Sharing out the kinetic energy in H₈⁷⁺ as a piece of the simple cubic lattice

Nuclei 1–8, each of charge 1, are fixed at (0,1,0), (1,0,1), (1,1,0), (1,1,1), (2,1,0), (2,1,1), (2,2,0) and (3,1,1), in units of 0.8. An electron in ℝ³, at distances r₁, …, r₈ from them, has H = −½Δ − 1/r₁ − … − 1/r₈ in atomic units. How well do fragments of fewer than 8 nuclei bound its ground energy E from below?

Bounds are rounded outwards (lower ones down, upper ones up). Gaps, and the percentages of them closed, come from the printed bounds.

The point group Ci makes the sites within {1,8}, {2,7}, {3,6} and {4,5} equivalent. The distances are
site | to 1 | to 2 | to 3 | to 4 | to 5 | to 6 | to 7 | to 8
1 | 0 | 1.39 | 0.8 | 1.13 | 1.6 | 1.79 | 1.79 | 2.53
2 | 1.39 | 0 | 1.13 | 0.8 | 1.39 | 1.13 | 1.96 | 1.79
3 | 0.8 | 1.13 | 0 | 0.8 | 0.8 | 1.13 | 1.13 | 1.79
4 | 1.13 | 0.8 | 0.8 | 0 | 1.13 | 0.8 | 1.39 | 1.6

If H is an average of Hamiltonians with charges on fewer sites, E is at least the average of their ground energies, since H's ground state is a trial state for each of these fragments. If each fragment's weight is shared among its images under Ci, it's enough to match the total charges 2 on {1,8}, 2 on {2,7}, 2 on {3,6} and 2 on {4,5}. Single atoms do best with charge 8 each and the weights 1/4, 1/4, 1/4 and 1/4, which gives E ≥ −32. For more sites, a search with linear programs picks weights, and charges in steps of 0.5. Beyond pairs it skips some sets of sites, favouring the most spread out. Pairs are certified in spheroidal coordinates, larger fragments by Birman–Schwinger.

With nearest-neighbour pairs:
−½Δ − 4/r₁ − 4/r₃ (sites 0.8 apart) ≥ −14.14, weight 1/2
−½Δ − 4/r₂ − 4/r₄ (sites 0.8 apart) ≥ −14.14, weight 1/2
The charges add up: (1/2)(4) = 2 on {1,8}; (1/2)(4) = 2 on {2,7}; (1/2)(4) = 2 on {3,6}; (1/2)(4) = 2 on {4,5}. So E ≥ −(1/2)(14.14) − (1/2)(14.14) ≥ −14.14.

With all pairs:
−½Δ − 4/r₁ − 4/r₆ (sites 1.79 apart) ≥ −10.32, weight 1/2
−½Δ − 4/r₂ − 4/r₇ (sites 1.96 apart) ≥ −10.09, weight 1/4
−½Δ − 4/r₄ − 4/r₅ (sites 1.13 apart) ≥ −12.07, weight 1/4
The charges add up: (1/2)(4) = 2 on {1,8}; (1/4)(8) = 2 on {2,7}; (1/2)(4) = 2 on {3,6}; (1/4)(8) = 2 on {4,5}. So E ≥ −(1/2)(10.32) − (1/4)(10.09) − (1/4)(12.07) ≥ −10.70.

With triples:
−½Δ − 2.5/r₁ − 2.5/r₄ − 3/r₅ (sites 1.13, 1.6, 1.13 apart) ≥ −8.87, weight 122/385
−½Δ − 3/r₁ − 2.5/r₄ − 3/r₅ ≥ −9.44, weight 18/385
−½Δ − 3/r₁ − 2.5/r₆ − 2.5/r₇ (sites 1.79, 1.79, 1.13 apart) ≥ −7.73, weight 137/385
−½Δ − 2.5/r₂ − 2.5/r₃ − 2.5/r₆ (sites 1.13, 1.13, 1.13 apart) ≥ −8.61, weight 9/55
−½Δ − 3/r₂ − 2.5/r₃ − 3/r₇ (sites 1.13, 1.96, 1.13 apart) ≥ −9.09, weight 9/77
The charges add up: (122/385)(2.5) + (18/385)(3) + (137/385)(3) = 2 on {1,8}; (137/385)(2.5) + (9/55)(2.5) + (9/77)(6) = 2 on {2,7}; (137/385)(2.5) + (9/55)(5) + (9/77)(2.5) = 2 on {3,6}; (122/385)(5.5) + (18/385)(5.5) = 2 on {4,5}. So E ≥ −(122/385)(8.87) − (18/385)(9.44) − (137/385)(7.73) − (9/55)(8.61) − (9/77)(9.09) ≥ −8.48.

With quadruples:
−½Δ − 2/r₁ − 2/r₄ − 2/r₅ − 2/r₈ (sites 1.13, 1.6, 2.53, 1.13, 1.6, 1.13 apart) ≥ −7.37, weight 1/2
−½Δ − 2/r₂ − 2/r₃ − 2/r₆ − 2/r₇ (sites 1.13, 1.13, 1.96, 1.13, 1.13, 1.13 apart) ≥ −8.11, weight 1/2
The charges add up: (1/2)(4) = 2 on {1,8}; (1/2)(4) = 2 on {2,7}; (1/2)(4) = 2 on {3,6}; (1/2)(4) = 2 on {4,5}. So E ≥ −(1/2)(7.37) − (1/2)(8.11) ≥ −7.74.

All 8 nuclei together, with 9 Sturmian shells each, give −7.4369 ≤ E ≤ −7.4284 in 1.3 s. Gaps are measured from −7.4284.
fragments | site sets tried | lower | gap/(−E) | previous gap closed | added time
atoms | 4 | −32 | 331% | – | –
nearest-neighbour pairs | 3 | −14.14 | 90% | 73% | 0.1 s
all pairs | 14 | −10.70 | 44% | 51% | 0.5 s
triples | 16 | −8.48 | 14% | 68% | 24 s
quadruples | 12 | −7.74 | 4.2% | 70% | 24 s

By weight, the chosen pairs are 1.67 apart, against 1.28 over all 28 pairs. Searching again without one pair and its equivalents takes −10.70 to −10.87 for {1,6}, −10.74 for {2,7} and −10.74 for {4,5}. The pair bound lets each fragment choose its own state, with these uncertified moments:
state | ⟨−½Δ⟩ | ⟨1/r⟩ at 1,8 | ⟨1/r⟩ at 2,7 | ⟨1/r⟩ at 3,6 | ⟨1/r⟩ at 4,5
{1,6}, charges 4, 4 | 7.64 | 2.24 | – | 2.24 | –
{2,7}, charges 4, 4 | 7.76 | – | 2.23 | – | –
{4,5}, charges 4, 4 | 6.99 | – | – | – | 2.38
all 8 | 1.9 | 0.813 | 1.00 | 1.43 | 1.42
On average they pay 7.51 of kinetic energy for 18.2 of attraction, where the real state pays 1.9 for 9.3.

The nuclei repel by at least 24.34, so the −14.14 from nearest-neighbour pairs, unlike the atoms' bound, puts this geometry above −0.5, the energy of hydrogen and 7 distant bare nuclei.